From DQ towards DQG, one inequality at a time: singlet o-benzyne (C₆H₄), (6e, 6o)

The model geometry, chosen for the singlet, is planar C2v, with these bond lengths in Å: C1–C2 1.27; C1–C6, C2–C3 1.36; C3–C4, C5–C6 1.41; C4–C5 1.39; C3–H1, C6–H4 1.08; C4–H2, C5–H3 1.08. Angles: C5–C4–C3 123°, H2–C4–C3 118°, H1–C3–C4 123°. H is the Coulomb Hamiltonian of 6 electrons in the 6 natural orbitals of a ¹A₁ CASSCF/def2-SVP solution, with 17 inner orbitals (10 a₁, 7 b₂) kept full. This finite model is defined by its integrals in double precision, and its lower bounds say nothing about the continuum.

Orbitals (C2v labels; main atomic weights):
1 (b₁): π(C–C); C1/C2 2p 45%, C3/C6 2p 31%
2 (b₁): π(C1–C2, C4–C5); C4/C5 2p 61%, C1/C2 2p 39%
3 (a₂): π(C–C); C3/C6 2p 68%, C4/C5 2p 16%
4 (b₁): π*(C–C); C3/C6 2p 68%, C1/C2 2p 16%
5 (a₂): π*(C1–C2, C4–C5); C4/C5 2p 61%, C1/C2 2p 38%
6 (a₂): π*(C–C); C1/C2 2p 47%, C3/C6 2p 30%

The determinant Φ with occupations |222000⟩ lies at −229.2129 hartree. E is H's lowest singlet eigenvalue, in millihartree (mEh) from there, and −E will be called the correlation energy. Starting from the DQ lower bound, how much does each short violated inequality of type G buy?

Energy bounds are rounded outwards (lower ones down, upper ones up). The gaps and percentages that follow come from the printed numbers.

⟨H⟩ is linear in the one- and two-electron density matrices (the moments), so its minimum under conditions that every state obeys is a lower bound, here certified in interval arithmetic. The minimizing moments are called the optimum. With annihilators a, occupations n = a†a and their total N, ⟨B†B⟩ ≥ 0 for any linear combination B of monomials aa (D), a†a† (Q) or a†a (G). The moments are spin-invariant, and obey the sum rules ⟨X(N − 6)⟩ = ⟨XS_z⟩ = 0 for X = 1 or a†a.

Full CI (92 ¹A₁ functions) gives a state Ψ with the leading weights |222000⟩ 0.893, |211110⟩ 0.028, |220200⟩ 0.025, |202020⟩ 0.019, |121101⟩ 0.012, |112011⟩ 0.010 and occupations 1.965, 1.914, 1.900, 0.102, 0.086, 0.033. Ψ proves E ≤ −72.59 and is numerically exact, so a lower bound's gap to that is its own slack. DQ gives E ≥ −342.7, a gap of 372% of the correlation energy, and DQG gives E ≥ −84.20 (16%, in 0.05 s). Each step below finds a few monomials that expose a violation in the last optimum, imposes the condition on all their combinations (a small block of its matrix), and minimizes again. Progress is given as a share of the way from DQ to DQG. Moments are uncertified, and those of the DQ optimum include the occupations 1.000, 1.000, 1.000, 1.000, 1.000, 1.000.

Step 1. The optimum violates G on orbitals 3 [π(C–C)] and 4 [π*(C–C)]. For B = a†₃↑a₄↑, B†B = (1−n₃↑)n₄↑ = n₄↑ − n₃↑n₄↑ has the mean 0.036 in Ψ, but −0.498 in that optimum. Then E ≥ −341.0, up by 1.7, and 0.7% of the way.

Step 2. The optimum violates G on orbitals 2 [π(C1–C2, C4–C5)] and 5 [π*(C1–C2, C4–C5)]. For B = a†₂↑a₅↑, B†B = (1−n₂↑)n₅↑ = n₅↑ − n₂↑n₅↑ has the mean 0.029 in Ψ, but −0.437 in that optimum. Then E ≥ −340.3, up by 0.7, and 0.9% of the way.

Step 3. The optimum violates G on orbitals 1 [π(C–C)], 2 [π(C1–C2, C4–C5)], 5 [π*(C1–C2, C4–C5)] and 6 [π*(C–C)]. Take B₁ = a†₁↑a₆↑ and B₂ = a†₂↓a₅↓.
rounded mean of | Ψ | after step 2
B₁†B₁ = (1−n₁↑)n₆↑ = n₆↑ − n₁↑n₆↑ | 0.007 | 0.193
B₂†B₂ = (1−n₂↓)n₅↓ = n₅↓ − n₂↓n₅↓ | 0.029 | 0.000
B₁†B₂ = a†₆↑a₁↑a†₂↓a₅↓ = −a†₂↓a†₆↑a₅↓a₁↑ | −0.006 | −0.625
In the last column B₂ has a mean square of about zero, which by Cauchy–Schwarz leaves no room for such a cross term. For B = B₁ + B₂, ⟨B†B⟩ = 0.193 + 0.000 − 2×0.625 = −1.057, against 0.024 in Ψ. Then E ≥ −339.5, up by 0.8, and 1.2% of the way.

Step 4. The optimum violates G on orbitals 1, 3 [π(C–C)] and 4, 6 [π*(C–C)]. Take B₁ = a†₁↑a₆↑ and B₂ = a†₃↓a₄↓.
rounded mean of | Ψ | after step 3
B₁†B₁ = (1−n₁↑)n₆↑ = n₆↑ − n₁↑n₆↑ | 0.007 | 0.230
B₂†B₂ = (1−n₃↓)n₄↓ = n₄↓ − n₃↓n₄↓ | 0.036 | 0.000
B₁†B₂ = a†₆↑a₁↑a†₃↓a₄↓ = −a†₃↓a†₆↑a₄↓a₁↑ | −0.008 | −0.758
In the last column B₂ has a mean square of about zero, which by Cauchy–Schwarz leaves no room for such a cross term. For B = B₁ + B₂, ⟨B†B⟩ = 0.230 + 0.000 − 2×0.758 = −1.286, against 0.027 in Ψ. Then E ≥ −338.1, up by 1.4, and 1.8% of the way.

Step 5. The optimum violates G on orbitals 1 [π(C–C)], 2 [π(C1–C2, C4–C5)], 5 [π*(C1–C2, C4–C5)] and 6 [π*(C–C)]. Take B₁ = a†₂↑a₁↑ and B₂ = a†₅↓a₆↓.
rounded mean of | Ψ | after step 4
B₁†B₁ = n₁↑(1−n₂↑) = n₁↑ − n₁↑n₂↑ | 0.042 | −0.110
B₂†B₂ = (1−n₅↓)n₆↓ = n₆↓ − n₅↓n₆↓ | 0.015 | −0.143
B₁†B₂ = a†₁↑a₂↑a†₅↓a₆↓ = a†₁↑a†₅↓a₆↓a₂↑ | −0.016 | −0.451
The last column's −0.143 for B₂ is already impossible, and the cross term makes it worse. For B = B₁ + B₂, ⟨B†B⟩ = −0.110 − 0.143 − 2×0.451 = −1.155, against 0.025 in Ψ. Then E ≥ −337.4, up by 0.7, and 2.1% of the way.

Step 6. The optimum violates G on orbitals 2 [π(C1–C2, C4–C5)] and 5 [π*(C1–C2, C4–C5)]. Take B₁ = a†₅↓a₂↓ and B₂ = a†₂↑a₅↑.
rounded mean of | Ψ | after step 5
B₁†B₁ = n₂↓(1−n₅↓) = n₂↓ − n₂↓n₅↓ | 0.943 | 0.049
B₂†B₂ = (1−n₂↑)n₅↑ = n₅↑ − n₂↑n₅↑ | 0.029 | 0.049
B₁†B₂ = a†₂↓a₅↓a†₂↑a₅↑ = a†₂↑a†₂↓a₅↓a₅↑ | −0.137 | −0.735
In the last column the cross term's size exceeds the Cauchy–Schwarz limit √(0.049×0.049) = 0.049. For B = B₁ + B₂, ⟨B†B⟩ = 0.049 + 0.049 − 2×0.735 = −1.372, against 0.698 in Ψ. Then E ≥ −302.1, up by 35.3, and 16% of the way.

Step 7. The optimum violates G on orbitals 3 [π(C–C)] and 4 [π*(C–C)]. Take B₁ = a†₃↑a₄↑ and B₂ = a†₄↓a₃↓.
rounded mean of | Ψ | after step 6
B₁†B₁ = (1−n₃↑)n₄↑ = n₄↑ − n₃↑n₄↑ | 0.036 | 0.021
B₂†B₂ = n₃↓(1−n₄↓) = n₃↓ − n₃↓n₄↓ | 0.935 | 0.021
B₁†B₂ = a†₄↑a₃↑a†₄↓a₃↓ = a†₄↑a†₄↓a₃↓a₃↑ | −0.158 | −0.696
In the last column the cross term's size exceeds the Cauchy–Schwarz limit √(0.021×0.021) = 0.021. For B = B₁ + B₂, ⟨B†B⟩ = 0.021 + 0.021 − 2×0.696 = −1.350, against 0.655 in Ψ. Then E ≥ −299.5, up by 2.6, and 17% of the way.

Step 8. The optimum violates G on orbitals 1, 3 [π(C–C)] and 4, 6 [π*(C–C)]. Take B₁ = a†₄↓a₆↓ and B₂ = a†₃↑a₁↑.
rounded mean of | Ψ | after step 7
B₁†B₁ = (1−n₄↓)n₆↓ = n₆↓ − n₄↓n₆↓ | 0.015 | −0.100
B₂†B₂ = n₁↑(1−n₃↑) = n₁↑ − n₁↑n₃↑ | 0.049 | −0.129
B₁†B₂ = a†₆↓a₄↓a†₃↑a₁↑ = a†₃↑a†₆↓a₄↓a₁↑ | −0.018 | −0.381
The last column's −0.129 for B₂ is already impossible, and the cross term makes it worse. For B = B₁ + B₂, ⟨B†B⟩ = −0.100 − 0.129 − 2×0.381 = −0.991, against 0.028 in Ψ. Then E ≥ −281.3, up by 18.2, and 24% of the way.

Step 9. The optimum violates G on orbitals 1, 3 [π(C–C)]. Take B₁ = a†₃↓a₁↓ and B₂ = a†₁↑a₃↑.
rounded mean of | Ψ | after step 8
B₁†B₁ = n₁↓(1−n₃↓) = n₁↓ − n₁↓n₃↓ | 0.049 | 0.102
B₂†B₂ = (1−n₁↑)n₃↑ = n₃↑ − n₁↑n₃↑ | 0.016 | 0.102
B₁†B₂ = a†₁↓a₃↓a†₁↑a₃↑ = a†₁↑a†₁↓a₃↓a₃↑ | 0.009 | −0.509
In the last column the cross term's size exceeds the Cauchy–Schwarz limit √(0.102×0.102) = 0.102. For B = B₁ + B₂, ⟨B†B⟩ = 0.102 + 0.102 − 2×0.509 = −0.814, against 0.083 in Ψ. Then E ≥ −279.1, up by 2.2, and 25% of the way.

Step 10. The optimum violates G on orbitals 5 [π*(C1–C2, C4–C5)] and 6 [π*(C–C)]. Take B₁ = a†₆↓a₅↓ and B₂ = a†₅↑a₆↑.
rounded mean of | Ψ | after step 9
B₁†B₁ = n₅↓(1−n₆↓) = n₅↓ − n₅↓n₆↓ | 0.042 | 0.086
B₂†B₂ = (1−n₅↑)n₆↑ = n₆↑ − n₅↑n₆↑ | 0.015 | 0.086
B₁†B₂ = a†₅↓a₆↓a†₅↑a₆↑ = a†₅↑a†₅↓a₆↓a₆↑ | 0.007 | −0.680
In the last column the cross term's size exceeds the Cauchy–Schwarz limit √(0.086×0.086) = 0.086. For B = B₁ + B₂, ⟨B†B⟩ = 0.086 + 0.086 − 2×0.680 = −1.188, against 0.071 in Ψ. Then E ≥ −276.9, up by 2.2, and 25% of the way.

Some later steps, taken in the same way:
step | type | the block's lowest eigenvalue | E ≥ | of the way | gap over −E
15 | G | −0.20 | −258.1 | 33% | 256%
20 | G | −0.12 | −209.9 | 51% | 189%
30 | G | −0.040 | −198.0 | 56% | 173%
40 | G | −0.014 | −193.8 | 58% | 167%

At step 10, withdrawing the block of step 1, 2, 3, 4, 5, 6, 7, 8, 9 or 10 would cost under 0.1, under 0.1, 1.0, 2.5, 25.8, 8.0, 5.9, 12.4, 4.0 or 2.2 mEh. After step 40, the whole matrix still has an eigenvalue of −0.55 in G.